Proving the ground-state spin of a dimer of edge-sharing t₂g ions with five electrons as the crystal field varies

The cluster has six orbitals and five electrons, with model parameters in eV:
- ions A and B: orbitals xz, yz and xy at ε = 0; U = 4, J = 0.8
Each atom has Σ εᵢnᵢ + U Σ nᵢ↑nᵢ↓, plus Kanamori's (U − 5J/2)nᵢnⱼ − 2J Sᵢ·Sⱼ + J(c†ᵢ↑c†ᵢ↓cⱼ↓cⱼ↑ + h.c.) for each pair of its orbitals. The hopping −t Σσ (c†ᵢσ cⱼσ + h.c.) has t = 0.2 for A(xy)–B(xy); t = −0.2 for A(xz)–B(yz) and A(yz)–B(xz).

Let H(λ) be this Hamiltonian with λ eV added to the levels of A(yz) and B(yz). E(S) is the finite model's lowest energy with five electrons and total spin S. Which spin is lowest at each point of 0 ≤ λ ≤ 5?

Lower bounds are rounded down (after a tiny safety margin that can shift even round values), intervals where the spin is proved are rounded inwards, and those that contain a crossing outwards. Percentages come from the printed intervals.

Values on a grid prove nothing in between, but each E is a minimum of functions linear in λ, and so is concave. It therefore lies above the chord through any two lower bounds, between their points, and below the straight line ⟨H(λ)⟩ of any one trial state, whose slope is that state's occupation of the raised orbitals. The lower bounds below come from verified Cholesky factorizations (the numbers of multiplets are 210 for S = 1/2, 84 for S = 3/2 and six for S = 5/2; 0.3 s in all), and the lines from the lowest state at each point, rounded upwards.

λ | E(1/2) ≥ | line above E(1/2) | E(3/2) ≥ | line above E(3/2) | E(5/2) ≥ | line above E(5/2)
0 | 6.2678 | 6.2679 + 1.5022λ | 6.2257 | 6.2258 + 1.5249λ | 6.1999 | 6.2001 + 1.5001λ
0.2 | 6.5147 | 6.2977 + 1.0857λ | 6.4926 | 6.2524 + 1.2012λ | 6.4763 | 6.2212 + 1.2764λ
0.5 | 6.8261 | 6.3188 + 1.0149λ | 6.8259 | 6.2971 + 1.058λ | 6.8298 | 6.2751 + 1.1096λ
1 | 7.3281 | 6.3315 + 0.9967λ | 7.3404 | 6.3283 + 1.0123λ | 7.3614 | 6.3258 + 1.0358λ
2 | 8.3116 | 6.3844 + 0.9637λ | 8.3374 | 6.3763 + 0.9807λ | 8.3801 | 6.3608 + 1.0098λ
2.5 | 8.7803 | 6.5405 + 0.896λ | 8.8183 | 6.4893 + 0.9317λ | 8.8841 | 6.3685 + 1.0063λ
3 | 9.1715 | 7.3581 + 0.6046λ | 9.2334 | 7.2997 + 0.6446λ | 9.3867 | 6.3736 + 1.0044λ
3.4 | 9.3356 | 8.5036 + 0.2448λ | 9.2883 | 9.1781 + 0.0325λ | 9.7882 | 6.3767 + 1.0035λ
4 | 9.3939 | 9.3114 + 0.0207λ | 9.3048 | 9.2115 + 0.0234λ | 10.3900 | 6.3801 + 1.0025λ
5 | 9.4106 | 9.3428 + 0.0136λ | 9.3235 | 9.2488 + 0.015λ | 11.3920 | 6.3841 + 1.0016λ

The lines above E(3/2) from λ = 4 and 5 meet at λ ≈ 4.4405, at a height of 9.3154. The nearest rival chord, under E(1/2), is at 9.4013 there and clears both ends too, so S = 3/2 on that whole interval. Between λ = 0.2 and 0.5, the chord under E(3/2) minus the line 6.2212 + 1.2764λ above E(5/2) goes from 0.01612 to −0.0335, which gives S = 5/2 from 0.2 up to 0.29. Between λ = 3.4 and 3, the chord under E(1/2) minus the line 9.1781 + 0.0325λ above E(3/2) goes from 0.0470 to −0.1041, which gives S = 3/2 from 3.4 down to 3.28. Between λ = 3 and 3.4, the chord under E(3/2) minus the line 7.3581 + 0.6046λ above E(1/2) goes from 0.0615 to −0.12544, which gives S = 1/2 from 3 up to 3.13. The points were chosen one at a time, each near the middle of a long stretch that was still open. Using every interval's chords and the lines from its two ends, they decide this much:

point added | proved | share of the range left open
0 and 5 | S = 5/2 on (0, 0.02); S = 3/2 on (4.86, 5) | 97%
2 | S = 5/2 on (0, 0.05); S = 1/2 on (1.73, 2.04); S = 3/2 on (4.76, 5) | 88%
4 | S = 5/2 on (0, 0.05); S = 1/2 on (1.73, 2.05); S = 3/2 on (3.83, 5) | 69%
3 | S = 5/2 on (0, 0.05); S = 1/2 on (1.73, 2.37) and (2.79, 3.11); S = 3/2 on (3.56, 5) | 51%
1 | S = 5/2 on (0, 0.06); S = 1/2 on (0.9, 2.37) and (2.79, 3.11); S = 3/2 on (3.56, 5) | 34%
0.5 | S = 5/2 on (0, 0.08); S = 1/2 on (0.53, 2.37) and (2.79, 3.11); S = 3/2 on (3.56, 5) | 26%
3.4 | S = 5/2 on (0, 0.08); S = 1/2 on (0.53, 2.37) and (2.79, 3.13); S = 3/2 on (3.28, 5) | 20%
0.2 | S = 5/2 on (0, 0.29); S = 3/2 on (0.47, 0.5) and (3.28, 5); S = 1/2 on (0.53, 2.37) and (2.79, 3.13) | 16%
2.5 | S = 5/2 on (0, 0.29); S = 3/2 on (0.47, 0.5) and (3.28, 5); S = 1/2 on (0.53, 3.13) | 7.2%

The sextet and the quartet cross somewhere in 0.29 ≤ λ ≤ 0.47. At λ = 0.5 their lines' slopes are 1.1096 and 1.058, so raising λ favours the quartet. The quartet and the doublet cross somewhere in 0.50 ≤ λ ≤ 0.53. At λ = 0.5 their lines' slopes are 1.058 and 1.0149, so raising λ favours the doublet. The doublet and the quartet cross somewhere in 3.13 ≤ λ ≤ 3.28. At λ = 3.4 their lines' slopes are 0.2448 and 0.0325, so raising λ favours the quartet.